Density-matrix bounds for ClBF⁻ as the orbital space grows

The model geometry is Cs, with these bond lengths in Å: B–F 1.35; B–Cl 2.05. Angle: Cl–B–F 101°. H(M) is the Coulomb Hamiltonian of 8 electrons in the 4 highest filled orbitals of restricted Hartree–Fock/cc-pVDZ and the first M − 4 of their MP2 natural virtual orbitals, with 12 inner orbitals (10 a′, 2 a″) kept full. This finite model is defined by its integrals in double precision, and its lower bounds say nothing about the continuum.

Orbitals (Cs labels; main atomic weights; outer means beyond the valence shells):
1 (a′): σ(B–Cl); Cl 3p 66%, B 2s 16%
2 (a″): Cl 3pπ
3 (a′): Cl 3p
4 (a′): on B; B 2s 45%, B 2p 34%
5 (a′): σ*(B–Cl); B 2p 53%, Cl 3p 13%, non-valence 26%
6 (a″): B 2pπ
7 (a′), 8 (a″), 9 (a′), 10 (a″): outer Cl d
11 (a′): outer
12 (a′): outer Cl p

E(M) is its lowest singlet eigenvalue, in millihartree (mEh) from the Hartree–Fock determinant Φ, at −583.6639 hartree. How tight are the lower bounds at M = 5, 6, 7, 9, 11 and 12, and does a bound for one space hold in the next?

Energy bounds are rounded outwards (lower ones down, upper ones up), and the tabulated MP2, CCSD and CCSD(T) energies towards E. The gaps and percentages that follow come from the printed numbers, and are rounded up where marked ≤.

⟨H⟩ is linear in the one- and two-electron density matrices (the moments), so its minimum under conditions that every state obeys is a lower bound, here certified in interval arithmetic. The minimizing moments are called the optimum. With annihilators a, occupations n = a†a and their total N, ⟨B†B⟩ ≥ 0 for any linear combination B of monomials aa (D), a†a† (Q) or a†a (G). For aaa (T1) or a†aa (T2), the three-electron terms cancel in ⟨B†B + BB†⟩ ≥ 0. The moments are spin-invariant, and obey the sum rules ⟨X(N − 8)⟩ = ⟨XS_z⟩ = 0 for X = 1 or a†a.

The MP2 occupations of orbitals 5 to 12 are 0.019, 0.017, 0.012, 0.011, 0.011, 0.010, 0.010, 0.0075. Full CI gives the trial states Ψ, which are numerically exact.
M | determinants | totally symmetric singlet functions | distinct moments | E ≤
5 | C(5,4)² = 25 | 11 | 118 | −8.5237
6 | C(6,4)² = 225 | 57 | 204 | −21.0717
7 | C(7,4)² = 1,225 | 260 | 365 | −35.2023
9 | C(9,4)² = 15,876 | 2,688 | 918 | −70.798
11 | C(11,4)² = 108,900 | 16,430 | 1,969 | −106.35
12 | C(12,4)² = 245,025 | 35,585 | 2,778 | −115.84

Lower bounds, each with its gap over the correlation energy −E(M) and its seconds (– was not run):
M | DQ | DQG | DQG+T1 | DQG+T1+T2
5 | −8.5238 (≤ 0.0012%, 0.03) | −8.5238 (≤ 0.0012%, 0.09) | −8.5238 (≤ 0.0012%, 0.1) | −8.5238 (≤ 0.0012%, 0.3)
6 | −47.2 (124%, 0.08) | −22.199 (5.3%, 0.2) | −21.382 (1.5%, 0.3) | −21.0800 (0.039%, 1.2)
7 | −144.1 (309%, 0.1) | −40.25 (14%, 0.3) | −36.399 (3.4%, 0.5) | −35.2784 (0.22%, 2.8)
9 | −416 (488%, 1) | −89.01 (26%, 1.3) | −77.93 (10%, 3.2) | −71.070 (0.38%, 32)
11 | −652 (513%, 4.4) | −127.2 (20%, 7.4) | −118.67 (12%, 19) | –
12 | −744 (542%, 13) | −138.5 (20%, 17) | −131.13 (13%, 46) | –
At M = 5 there are only two holes, for which Q is exact.

At M = 6 (moments are uncertified), the DQG optimum violates T1, for example on orbitals 1 [σ(B–Cl)], 4 [on B], 5 [σ*(B–Cl)] and 6 [B 2pπ]. Take B₁ = a₆↓a₆↑a₁↑, B₂ = a₅↓a₅↑a₄↑ and B₃ = a₆↓a₆↑a₄↑, with {B₁†, B₂} = 0 (braces are anticommutators).
rounded mean of | Ψ | DQG
{B₁†, B₁} = n₁↑n₆↑n₆↓ + (1−n₁↑)(1−n₆↑)(1−n₆↓) = 1 − n₁↑ − n₆↑ − n₆↓ + n₁↑n₆↑ + n₁↑n₆↓ + n₆↑n₆↓ | 0.0101 | 0.0112
{B₂†, B₂} = n₄↑n₅↑n₅↓ + (1−n₄↑)(1−n₅↑)(1−n₅↓) | 0.0097 | 0.0104
{B₃†, B₃} = n₄↑n₆↑n₆↓ + (1−n₄↑)(1−n₆↑)(1−n₆↓) | 0.0050 | 0.0039
{B₁†, B₃} = [n₆↑n₆↓ − (1−n₆↑)(1−n₆↓)]a†₁↑a₄↑ = −(1 − n₆↑ − n₆↓)a†₁↑a₄↑ | −0.0044 | −0.0048
{B₂†, B₃} = [n₄↑ + (1−n₄↑)]a†₅↑a†₅↓a₆↓a₆↑ = a†₅↑a†₅↓a₆↓a₆↑ | 0.0046 | 0.0058
For B = B₁ − B₂ + 2B₃, the last column gives ⟨B†B + BB†⟩ = 0.0112 + 0.0104 + 4×0.0039 − 4×0.0048 − 4×0.0058 = −0.0052, against 0.0038 in Ψ. Alone, this 3×3 block gives E ≥ −22.155, closing 3.9% of the gap.

At M = 6, the DQG optimum violates T2, for example on orbitals 1 [σ(B–Cl)], 4 [on B], 5 [σ*(B–Cl)] and 6 [B 2pπ]. Take B₁ = a†₅↓a₆↑a₁↑, B₂ = a†₆↓a₅↑a₄↑ and B₃ = a†₆↓a₅↑a₁↑, with {B₁†, B₂} = 0.
rounded mean of | Ψ | DQG
{B₁†, B₁} = n₁↑(1−n₅↓)n₆↑ + (1−n₁↑)n₅↓(1−n₆↑) = n₅↓ − n₁↑n₅↓ + n₁↑n₆↑ − n₅↓n₆↑ | 0.0106 | 0.0113
{B₂†, B₂} = n₄↑n₅↑(1−n₆↓) + (1−n₄↑)(1−n₅↑)n₆↓ | 0.0106 | 0.0106
{B₃†, B₃} = n₁↑n₅↑(1−n₆↓) + (1−n₁↑)(1−n₅↑)n₆↓ | 0.0050 | 0.0034
{B₁†, B₃} = −[n₁↑ + (1−n₁↑)]a†₆↑a†₆↓a₅↓a₅↑ = −a†₆↑a†₆↓a₅↓a₅↑ | −0.0046 | −0.0058
{B₂†, B₃} = [n₅↑(1−n₆↓) − (1−n₅↑)n₆↓]a†₄↑a₁↑ = (n₅↑ − n₆↓)a†₄↑a₁↑ | 0.0049 | 0.0051
For B = B₁ − B₂ + 2B₃, the last column gives ⟨B†B + BB†⟩ = 0.0113 + 0.0106 + 4×0.0034 − 4×0.0058 − 4×0.0051 = −0.0081, against 0.0032 in Ψ. Alone, this 3×3 block gives E ≥ −21.982, closing 19% of the gap.

At M = 7, the DQG optimum violates T1, for example on orbitals 1 [σ(B–Cl)], 2 [Cl 3pπ], 4 [on B], 5 [σ*(B–Cl)] and 6 [B 2pπ]. Take B₁ = a₄↑a₂↑a₁↑ and B₂ = a₆↑a₅↑a₄↑.
rounded mean of | Ψ | DQG
{B₁†, B₁} = n₁↑n₂↑n₄↑ + (1−n₁↑)(1−n₂↑)(1−n₄↑) = 1 − n₁↑ − n₂↑ − n₄↑ + n₁↑n₂↑ + n₁↑n₄↑ + n₂↑n₄↑ | 0.9791 | 0.9805
{B₂†, B₂} = n₄↑n₅↑n₆↑ + (1−n₄↑)(1−n₅↑)(1−n₆↑) | 0.0011 | −0.0005
{B₁†, B₂} = [n₄↑ + (1−n₄↑)]a†₁↑a†₂↑a₆↑a₅↑ = a†₁↑a†₂↑a₆↑a₅↑ | −0.0259 | −0.0326
The last column's −0.0005 for B₂ is already impossible, and the cross term makes it worse. For B = B₁ + 18B₂, ⟨B†B + BB†⟩ = 0.9805 − 324×0.0005 − 36×0.0326 = −0.3551, against 0.4031 in Ψ. Alone, this 2×2 block gives E ≥ −40.05, closing 4.0% of the gap.

At M = 7, the DQG optimum violates T2, for example on orbitals 1 [σ(B–Cl)], 3 [Cl 3p], 5 [σ*(B–Cl)] and 7 [outer Cl d]. Take B₁ = a†₇↓a₇↑a₁↓ and B₂ = a†₅↑a₇↑a₃↑.
rounded mean of | Ψ | DQG
{B₁†, B₁} = n₁↓n₇↑(1−n₇↓) + (1−n₁↓)(1−n₇↑)n₇↓ = n₇↓ + n₁↓n₇↑ − n₁↓n₇↓ − n₇↑n₇↓ | 0.0029 | 0.0018
{B₂†, B₂} = n₃↑(1−n₅↑)n₇↑ + (1−n₃↑)n₅↑(1−n₇↑) | 0.0019 | −0.0002
{B₁†, B₂} = −[n₇↑ + (1−n₇↑)]a†₁↓a†₅↑a₇↓a₃↑ = −a†₁↓a†₅↑a₇↓a₃↑ | −0.0014 | −0.0022
The last column's −0.0002 for B₂ is already impossible, and the cross term makes it worse. For B = B₁ + B₂, ⟨B†B + BB†⟩ = 0.0018 − 0.0002 − 2×0.0022 = −0.0028, against 0.0020 in Ψ. Alone, this 2×2 block gives E ≥ −39.94, closing 6.1% of the gap.

The best bounds enclose the fall in E at each step. The last two columns name the first trial state that lies below the smaller space's lower bound.
step | at least | at most | undercuts DQG | undercuts DQ
5 → 6 | −8.5238 − (−21.0717) = 12.5479 | −8.5237 − (−21.0800) = 12.5563 | M = 6 | M = 6
6 → 7 | −21.0800 − (−35.2023) = 14.1223 | −21.0717 − (−35.2784) = 14.2067 | M = 7 | M = 9
7 → 9 | −35.2784 − (−70.798) = 35.5196 | −35.2023 − (−71.070) = 35.8677 | M = 9 | none here
9 → 11 | −71.070 − (−106.35) = 35.28 | −70.798 − (−118.67) = 47.872 | M = 11 | none here
11 → 12 | −118.67 − (−115.84) = −2.83, but 0 since the spaces are nested | −106.35 − (−131.13) = 24.78 | none here | none here
So a bound does not carry over: the best one for M = 5, 6, 7 or 9 is provably false in the next space.

Floating-point approximations, and the side of E(M) on which the bounds put them:
M | MP2 | CCSD | CCSD(T)
5 | −6.2 above | −8.5238 undecided | −8.5238 undecided
6 | −15.5 above | −20.75 above | −20.995 above
7 | −28.0 above | −34.82 above | −35.128 above
9 | −59.8 above | −70.29 above | −70.662 above
11 | −90.9 above | −105.62 above | −106.12 above
12 | −99.8 above | −114.73 above | −115.59 above
With all 30 virtual orbitals, MP2 gives −139.0.